Weighted clusters for the spin-1/2 Heisenberg model in a field on the simple cubic lattice, h = 1.2

Spins 1/2 sit on the infinite simple cubic lattice. Its 3D cell has one site (A), and A(1,0,0) is A shifted by (1,0,0) cells. Each cell's three bonds are equivalent, with J = 1: A–A(1,0,0), A–A(0,1,0), A–A(0,0,1).
H = Σ J Sᵢ·Sⱼ − h Σ Sᶻᵢ counts each bond once, with h = 1.2 and ħ = 1. Bound the ground-state energy per site, e.

Bounds are rounded outwards (lower ones down, upper ones up), and a tiny safety margin can shift even round values. Unless stated otherwise, gaps and percentages come from the printed numbers.

Let c be the mean of ⟨S·S⟩ over the bonds and m that of ⟨Sᶻ⟩ over the sites. Then e = 3c − 1.2 m. Let each bond take the field 0.2 |J| from each end. One bond splits by its total Sᶻ, with levels −0.75, 0.25, 0.05, 0.45. Term by term, e ≥ −3 × 0.75 = −2.2500.

Any state bounds e from above. These repeat a unit along the given cell vectors, perhaps with commuting or disjoint gates on top, so that interval arithmetic can evaluate them on the infinite lattice.
optimized unit | repeated by | e ≤
two unentangled spins | (1,1,0) (1,0,1) (0,1,1) | −0.81 + 10⁻⁶
two spins with 6 commuting gates exp(−iθSᶻSᶻ), one a bond, in local axes | (1,1,0) (1,0,1) (0,1,1) | −0.9339
one 16-site cluster | (2,−2,0) (1,1,2) (1,1,−2) | −0.8902
one 16-site cluster joined by four 4-site gates | (2,−2,0) (1,1,2) (1,1,−2) | −0.9236

For Anderson's cluster bound, spread one cell's total couplings, 3 for c and −1.2 for m, over the matching terms in a cluster, to make an operator W. Averaged over its symmetry copies, ⟨W⟩ = e in the ground state, so e ≥ λ for its lowest eigenvalue λ. The weights can be tuned, and other terms added with weights that cancel over equivalent places, since neither changes that average. These are six of 35 clusters tried with tuned weights, each the best trade-off of bound and simplicity in its size range, except III, picked as a weaker contrast:
I, A with four of its six neighbours: A, A(0,1,0), A(0,−1,0), A(0,0,1), A(0,0,−1)
II, A with its six neighbours: A, A(1,0,0), A(−1,0,0), A(0,1,0), A(0,−1,0), A(0,0,1), A(0,0,−1)
III, a hexagon with two of its 20 neighbours: A, A(1,0,0), A(1,1,0), A(1,1,1), A(0,1,1), A(0,0,1), A(0,1,0), A(1,0,1)
IV, A with its six neighbours and two further sites: A, A(−1,0,0), A(1,0,0), A(−2,0,0), A(2,0,0), A(0,1,0), A(0,−1,0), A(0,0,1), A(0,0,−1)
V, a bond with its ten neighbours: A, A(1,0,0), A(−1,0,0), A(2,0,0), A(0,1,0), A(0,−1,0), A(0,0,1), A(0,0,−1), A(1,1,0), A(1,−1,0), A(1,0,1), A(1,0,−1)
VI, a bond with its ten neighbours and two further sites: A, A(1,0,0), A(−1,0,0), A(2,0,0), A(−2,0,0), A(3,0,0), A(0,1,0), A(0,−1,0), A(0,0,1), A(0,0,−1), A(1,1,0), A(1,−1,0), A(1,0,1), A(1,0,−1)

The table has certified lower bounds on e, with the number of free weights in brackets. The gap is from a row's best bound to the best trial state's energy, relative to that energy's magnitude, 0.9339.
cluster | sites | bonds | equal weights | tuned weights | added pair terms | added three-site terms | gap | seconds
I | 5 | 4 | −1.4851 | −1.1724 (1) | none free | none free | 26% | 0.2
II | 7 | 6 | −1.4286 | −1.0511 (1) | none free | none free | 13% | 1
III | 8 | 12 | −1.2051 | none free | none free | none free | 29% | 0.5
IV | 9 | 8 | −1.3927 | −1.0492 (5) | −1.0418 (15) | −1.0383 (37) | 11% | 3
V | 12 | 15 | −1.2012 | −1.0393 (5) | −1.0246 (19) | −1.0171 (70) | 8.9% | 16
VI | 14 | 17 | −1.2218 | −1.0365 (7) | −1.0162 (29) | not run | 8.8% | 19
On VI, tuned weights close 64% of the gap from −1.2218 and added pair terms 7.1%. The 7 sites of II beat the 8 of III by 0.154.

Number the sites of V from 1 to 12. Each row's terms share its weight evenly.
for | terms | equal weight | mean in a ground state of that W | tuned weight
c | 1–2 | 0.2 | −0.296 | 0.52
c | 1–3, 2–4 | 0.4 | −0.259 | 0.48
c | 1–5, 1–6, 1–7, 1–8, 2–9, 2–10, 2–11, 2–12 | 1.6 | −0.298 | 1.96
c | 5–9, 6–10, 7–11, 8–12 | 0.8 | −0.578 | 0.04
m | 1, 2 | −0.2 | −0.033 | −0.8
m | 3, 4 | −0.2 | 0.381 | −0.07
m | 5, 6, 7, 8, 9, 10, 11, 12 | −0.8 | 0.038 | −0.33
Equal weights let c be −0.578 on 5–9 but −0.259 on the equivalent 1–3. Tuning gives these two terms the weights 0.010 and 0.24, and both means become −0.315 in a mixture of the tuned W's lowest states. For total Sᶻ = −1, 0, 1, 2, 3, W's lowest levels are −1.0219, −1.0392, −1.0393, −1.0234, −0.9869, and no other sector goes below the least of them. With these rounded weights, interval Cholesky factorization proves W ≥ −1.0393, so e ≥ −1.0393.

That optimum still tells apart operators that the lattice makes equivalent. Added terms equalize the sets (a), (b) and (c) in turn, each the best of up to four tried, using five of the 14 further free weights.
set | added terms | mean just before its turn | weight
(a) | SˣSˣ + SʸSʸ on 1–9, 1–10, 1–11, 1–12, 2–5, 2–6, 2–7, 2–8 | 0.199 | −1.122
(a) | SˣSˣ + SʸSʸ on 3–5, 3–6, 3–7, 3–8, 4–9, 4–10, 4–11, 4–12 | 0.235 | 0.524
(a) | SˣSˣ + SʸSʸ on 5–7, 5–8, 6–7, 6–8, 9–11, 9–12, 10–11, 10–12 | 0.233 | 0.598
(b) | Sᶻ₁Sᶻ₉, Sᶻ₁Sᶻ₁₀, Sᶻ₁Sᶻ₁₁, Sᶻ₁Sᶻ₁₂, Sᶻ₂Sᶻ₅, Sᶻ₂Sᶻ₆, Sᶻ₂Sᶻ₇, Sᶻ₂Sᶻ₈ | 0.059 | −0.643
(b) | Sᶻ₃Sᶻ₅, Sᶻ₃Sᶻ₆, Sᶻ₃Sᶻ₇, Sᶻ₃Sᶻ₈, Sᶻ₄Sᶻ₉, Sᶻ₄Sᶻ₁₀, Sᶻ₄Sᶻ₁₁, Sᶻ₄Sᶻ₁₂ | 0.065 | 0.251
(b) | Sᶻ₆Sᶻ₇, Sᶻ₆Sᶻ₈, Sᶻ₅Sᶻ₇, Sᶻ₅Sᶻ₈, Sᶻ₁₀Sᶻ₁₁, Sᶻ₁₀Sᶻ₁₂, Sᶻ₉Sᶻ₁₁, Sᶻ₉Sᶻ₁₂ | 0.065 | 0.392
(c) | SˣSˣ + SʸSʸ on 1–4, 2–3 | 0.183 | −0.143
(c) | SˣSˣ + SʸSʸ on 5–6, 7–8, 9–10, 11–12 | 0.216 | 0.143
The seven earlier weights are now 0.49, 0.514, 1.989, 0.007, −0.701, −0.096, −0.403. With this rounding, W ≥ −1.0265, so e ≥ −1.0265, a gain of 0.0128. With unrounded weights, the three steps bring 65%, 17% and 18% of the gain. The table's −1.0246 comes from a separate certificate, with all 19 free weights tuned to seven decimals.

The best lower bound is the table's entry for VI with added pair terms, whose certificate isn't printed. So −1.0162 ≤ e ≤ −0.9339, which is 0.1239 to 0.2062 below the unentangled state's −0.81. Diagonalizing 16 sites with periods (2,2,0) (2,−1,1) (1,−1,−2) gives an uncertified −0.9995.
uncertified mean | optimum of cluster VI | best trial state | difference × coefficient in e
c | −0.3139 | −0.2784 | 0.1065
m | 0.0621 | 0.0823 | −0.0242
The last column adds up to 0.0823, which is cluster VI's gap.

Retuning cluster V, without added terms, at other values of h gives these bounds, beside its uncertified means:
h | e ≥ | c | m
0.45 | −1.0032 | −0.33 | 0.02
0.7 | −1.0103 | −0.33 | 0.04
0.95 | −1.0222 | −0.32 | 0.06
1.45 | −1.0600 | −0.31 | 0.08
1.7 | −1.0835 | −0.30 | 0.10
2.2 | −1.1468 | −0.27 | 0.15
Used as a trial state at another h, the original ground state has energy e + (−m)(h − 1.2), which can't be below that row's bound. Since e ≤ −0.9339, h = 2.2 gives m ≤ (−1.1468 + 0.9339)/(−1) ≤ 0.213 and h = 0.45 gives m ≥ (−1.0032 + 0.9339)/0.75 ≥ −0.093.